Lower bounds from smaller clusters, for a negative biexciton with hole mass 3 and electron masses 5, 2 and 1 in a plane

Five point charges move in a continuous plane, with H = Σ pᵢ²/2mᵢ + Σᵢ<ⱼ qᵢqⱼ/rᵢⱼ and ħ = 1. Particles 1 to 5 have charges −1, +1, +1, −1, −1 and masses 5, 3, 3, 2, 1. E is the bottom of the spectrum, at zero total momentum, with identical particles symmetric in space. Labels such as 12 name groups of particles. Bound E by splitting H.

Bounds are rounded outwards (lower ones down, upper ones up). Gaps, and percentages of them, come from the printed numbers.

If H is split into pieces, E is at least the sum of their ground energies. An attraction −g/r with kinetic energy νk²/2, where the momentum k is conjugate to the separation, has the ground energy −2g²/ν. An isolated pair has ν = 1/mᵢ + 1/mⱼ:
attracting pairs | g | ν | energy alone
12, 13 | 1 | 8/15 | −3.75
24, 34 | 1 | 5/6 | −2.4
25, 35 | 1 | 4/3 | −1.5

Drop the repulsions (14, 15, 23, 45) and divide each particle's kinetic energy equally among its attractions. Rounded down, the pairs get ν₁₂ = ν₁₃ = 0.2111; ν₂₄ = ν₃₄ = 0.3611; ν₂₅ = ν₃₅ = 11/18, so E ≥ −2[2 × 1/0.2111 + 2 × 1/0.3611 + 2 × 1/(11/18)] ≥ −36.572. Better, particle 1 gives 0.5 to 12 and 0.5 to 13; 2 gives 0.72 to 12 and 0.28 to 24; 3 gives 0.72 to 13 and 0.28 to 34; 4 gives 0.5 to 24 and 0.5 to 34; 5 gives 0.5 to 25 and 0.5 to 35. Then ν₁₂ = ν₁₃ = 0.34; ν₂₄ = ν₃₄ = 0.3433; ν₂₅ = ν₃₅ = 0.5, and E ≥ −2[2 × 1/0.34 + 2 × 1/0.3433 + 2 × 1/0.5] ≥ −31.417.

At zero total momentum p₁ can be eliminated, and any combination Σcₙpₙ with cⱼ − cᵢ = 1 (and c₁ = 0) is conjugate to the separation of i and j. A semidefinite program picks
k₁₂ = p₂ + 0.307p₃ + 0.499p₄ + 0.49p₅, ν₁₂ = 0.412
k₁₃ = 0.307p₂ + p₃ + 0.499p₄ + 0.49p₅, ν₁₃ = 0.412
k₂₄ = −0.313p₂ + 0.12p₃ + 0.687p₄ + 0.001p₅, ν₂₄ = 0.522
k₂₅ = −0.167p₂ + 0.06p₃ − 0.002p₄ + 0.833p₅, ν₂₅ = 0.721
k₃₄ = 0.12p₂ − 0.313p₃ + 0.687p₄ + 0.001p₅, ν₃₄ = 0.522
k₃₅ = 0.06p₂ − 0.167p₃ − 0.002p₄ + 0.833p₅, ν₃₅ = 0.721
To three decimals, Σνk² is 0.532p₂² + 0.532p₃² + 0.698p₄² + 1.198p₅² + 0.399p₂·p₃ + 0.399p₂·p₄ + 0.399p₂·p₅ + 0.399p₃·p₄ + 0.399p₃·p₅ + 0.4p₄·p₅, and twice the kinetic energy is 0.533p₂² + 0.533p₃² + 0.7p₄² + 1.2p₅² + 0.4p₂·p₃ + 0.4p₂·p₄ + 0.4p₂·p₅ + 0.4p₃·p₄ + 0.4p₃·p₅ + 0.4p₄·p₅. Unrounded, the latter minus the former is positive semidefinite. So E ≥ −2[2 × 1/0.412 + 2 × 1/0.522 + 2 × 1/0.721] ≥ −22.920.

A triple can also keep part of a repulsion. Each takes a positive part of the kinetic form, which fixes its three ν (rounded here, with their shares of the isolated values; the rest of each is spent in triples that lack that pair). Its energy is at least inf (hφ)/φ for its Hamiltonian h and any φ > 0 (Barta). Here log φ is a polynomial of 255 terms in compactified distances, and Bernstein expansions verify the infimum. With optimized shares:
123: potential −0.43/r₁₂ − 0.43/r₁₃ + 0.59/r₂₃, with ν₁₂ = 0.2066 (39%), ν₁₃ = 0.2066 (39%), ν₂₃ = 0.0332 (5.0%). Its pair 12 alone would have −1.790, and the triple is above −1.8116.
124 (and likewise 134): potential −0.31/r₁₂ − 0.4/r₂₄ + 0.5/r₁₄, with ν₁₂ = 0.1595 (30%), ν₂₄ = 0.2656 (32%), ν₁₄ = 0.0352 (5.0%). Its pair 24 alone would have −1.205, and the triple is above −1.2241.
125 (and likewise 135): potential −0.26/r₁₂ − 0.52/r₂₅ + 0.5/r₁₅, with ν₁₂ = 0.1282 (24%), ν₂₅ = 0.4782 (36%), ν₁₅ = 0.1613 (13%). Its pair 25 alone would have −1.131, and the triple is above −1.1526.
245 (and likewise 345): potential −0.32/r₂₄ − 0.45/r₂₅ + 0.5/r₄₅, with ν₂₄ = 0.2036 (24%), ν₂₅ = 0.3994 (30%), ν₄₅ = 0.1625 (11%). Its pair 25 alone would have −1.014, and the triple is above −1.0329.
234: potential −0.28/r₂₄ − 0.28/r₃₄ + 0.39/r₂₃, with ν₂₄ = 0.2214 (27%), ν₃₄ = 0.2214 (27%), ν₂₃ = 0.0054 (0.81%). Its pair 24 alone would have −0.7082, and the triple is above −0.7430.
235: potential −0.03/r₂₅ − 0.03/r₃₅ + 0.02/r₂₃, with ν₂₅ = 0.04587 (3.4%), ν₃₅ = 0.04587 (3.4%), ν₂₃ < 0.00001. Its pair 25 alone would have −0.0392, and the triple is above −0.0709.
So E ≥ −1.8116 − 2 × 1.2241 − 2 × 1.1526 − 2 × 1.0329 − 0.7430 − 0.0709 ≥ −9.445.

From above, 300 correlated Gaussians give E ≤ −6.783, in ball arithmetic. Relative to that energy:
pieces | E ≥ | gap | seconds
pairs, equal shares | −36.572 | 439% | –
pairs, tuned shares | −31.417 | 363% | –
pairs, mixed momenta | −22.920 | 238% | 0.04
triples | −9.445 | 39% | 260
Thus −9.445 ≤ E ≤ −6.783, from the row for triples. Triples close 84% of the gap that pairs leave.

The rest is uncertified. The triples' own trial energies add up to −9.297, so up to about 5.6% of their gap comes from bounding them, and the rest from the splitting. With the repulsions dropped, the best triples would give about −21.9. In the Gaussian state the repulsion is 2.49 (14), 0.886 (15), 2.66 (23) and 0.798 (45), or 42% of the pairs' gap of 16.137. Each triple's mean in that state exceeds its bound. The last column is the loss, relative to |E|, of the best splitting without that triple and its copies.
triple | mean | excess, over all copies | loss without it
123 | −1.5225 | 0.2891 | 17%
124 (×2) | −0.8828 | 0.6826 | 34%
125 (×2) | −0.8668 | 0.5716 | 22%
245 (×2) | −0.6937 | 0.6784 | 17%
234 | −0.3760 | 0.3670 | 6.1%
235 | 0.0019 | 0.0728 | under 0.5%

The relaxations' optimal ⟨1/r⟩, beside the Gaussian state's:
pairs | coupling | pairs' optimum | triples' optimum | Gaussians
12, 13 | −1 | 9.71 | 5.2 | 5.46
14 | +1 | dropped | 1.3 | 2.49
15 | +1 | dropped | 0.97 | 0.886
23 | +1 | dropped | 1.4 | 2.66
24, 34 | −1 | 7.66 | 3.7 | 3.71
25, 35 | −1 | 5.55 | 2.7 | 1.03
45 | +1 | dropped | 0.72 | 0.798